Enclosing the natural occupation numbers of H₂BF

H₂BF is planar (yz), with B–F in that order along the twofold axis z. It has B–H = 1.21 Å, B–F = 1.32 Å and ∠HBF = 118°. Ĥ is the Coulomb Hamiltonian of 10 electrons (6 more are frozen) in 9 orbitals: 4a₁² 1b₂² 1b₁² 5a₁² 2b₂² of Hartree–Fock (RHF) in cc-pVDZ, and the span of their 4 most occupied MP2 natural virtuals. Its rounded integrals define a finite-basis problem, not the continuum one. Energies are in mEh, with totals counted from E(RHF) = −125.325 Eh. The Fock levels are 4a₁ −793 (72% on F), 1b₂ −703 (80% on F), 1b₁ −672 (91% on F), 5a₁ −624 (43% on H), 2b₂ −482 (53% on H), 6a₁ 577 (52% on B), 2b₁ 736, 7a₁ 1020 and 3b₂ 1026. Percentages are uncertified weights of orbitals on sets of like atoms and, below, of vectors in excitations i → a of the RHF determinant (only the largest are listed).

ψ is the lowest of 1408 ¹A₁ states (in C₂v), and n₁ ≥ … ≥ n₉ are the eigenvalues of its spin-summed one-electron density matrix. Given sharp floors L under its energy and β under the next level, bound them from the energies E and occupations of trial states φ: configuration interaction with at most a given number of unpaired electrons, the seniority. Bounds are rounded outwards. Widths are taken from the printed bounds; other table entries, intermediate steps and diagnostics use unrounded values.

As an exception, sums of occupations come from their rounded bounds. The margin (±) from Weyl's inequality is rounded up.

The second ¹A₁ level (92% 5a₁ → 6a₁), rounded down, is β = 786. A verified Cholesky factorization of Ĥ − β plus a rank-one term proves that only ψ lies below it (this step needs the whole matrix, and is not timed below). A converged Temple bound gives L ≈ −96.885. By Eckart, the angle between φ and ψ has sin²θ ≤ (E − L)/(β − L). Half of any orbital's occupation is a probability, sin²α, and no measurement separates two states by more than their angle, so α moves by at most θ. By min–max this holds for each n_k.

Seniority 4 lies 0.52972 above L, so θ ≤ arcsin √(0.52972/882.885) ≈ 0.02450. Its n₆ = 0.0210 has α = 0.1026, so ψ's lies between 2 sin²(0.1026 − θ) and 2 sin²(0.1026 + θ), in [0.012, 0.033]. Its n₅ = 1.9794 has α = 1.4690, so ψ's lies between 2 sin²(1.4690 − θ) and 2 sin²(1.4690 + θ), in [1.968, 1.989]. Weyl's inequality with the trace distance gives only n₆ = 0.0210 ± 0.0490, which does not even prove it positive. The last column divides by the uncertified true n₆ = 0.0212.
φ | dimension | ms to find φ | E − L | θ ≤ | true θ (uncertified) | n₅ of φ | of ψ | n₆ of φ | of ψ | width/n₆
RHF | 1 | <0.1 | 96.9 | 0.338 | 0.18 | 2 | [1.780, 2] | 0 | [0, 0.220] | 10
seniority 0 | 126 | 1 | 59.0 | 0.262 | 0.14 | 1.9871 | [1.775, 2] | 0.0132 | [0, 0.226] | 11
seniority 2 | 476 | 20 | 50.9 | 0.243 | 0.14 | 1.9867 | [1.797, 2] | 0.0136 | [0, 0.204] | 9.6
seniority 4 | 1036 | 170 | 0.530 | 0.0245 | 0.011 | 1.9794 | [1.968, 1.989] | 0.0210 | [0.012, 0.033] | 0.99
seniority 6 | 1366 | 340 | 0.0218 | 0.00498 | 0.0022 | 1.9792 | [1.9770, 1.9812] | 0.0212 | [0.0191, 0.0233] | 0.20

With seniority 6's θ ≤ 0.00498:
occupation | φ's natural orbital | in φ | α | in ψ
n₁ | 68% 2b₂ | 1.9941 | 1.5166 | [1.9929, 1.9952]
n₂ | 67% 5a₁ | 1.9928 | 1.5109 | [1.9916, 1.9940]
n₃ | 68% 1b₂ | 1.9841 | 1.4816 | [1.9823, 1.9859]
n₄ | 67% 4a₁ | 1.9816 | 1.4746 | [1.9796, 1.9835]
n₅ | 100% 1b₁ | 1.9792 | 1.4686 | [1.9770, 1.9812]
n₆ | 100% 2b₁ | 0.0212 | 0.1031 | [0.0191, 0.0233]
n₇ | 98% 7a₁ | 0.0183 | 0.0958 | [0.0164, 0.0203]
n₈ | 100% 3b₂ | 0.0167 | 0.0915 | [0.0149, 0.0186]
n₉ | 98% 6a₁ | 0.0120 | 0.0776 | [0.0105, 0.0136]

The weak occupations, from n₆ on, add up to [0.060, 0.076], while 10 less the others gives [0.060, 0.077]. No occupation is proved to lie between 0.02 and 1.98, a common rule for choosing active orbitals, and n₄, n₅, n₆ and n₇ remain undecided. Lowering L by 0.1 would widen n₆ to [0.0166, 0.0263], by 1 to [0.009, 0.038] and by 10 to [0, 0.087].

Varying B–F, with new orbitals, seniority 6 gives:
B–F | E − L | β − L | θ ≤ | n₅ of φ | of ψ | n₆ of φ | of ψ
1.10 Å | 0.0306 | 882 | 0.00590 | 1.9805 (1b₁) | [1.9781, 1.9828] | 0.0201 (2b₁) | [0.0177, 0.0225]
1.32 Å | 0.0218 | 883 | 0.00498 | 1.9792 (1b₁) | [1.9770, 1.9812] | 0.0212 (2b₁) | [0.0191, 0.0233]
1.50 Å | 0.0239 | 862 | 0.00527 | 1.9757 (5a₁) | [1.9733, 1.9780] | 0.0245 (7a₁) | [0.0222, 0.0269]
1.80 Å | 0.120 | 719 | 0.0130 | 1.9638 (5a₁) | [1.956, 1.971] | 0.0370 (6a₁) | [0.030, 0.045]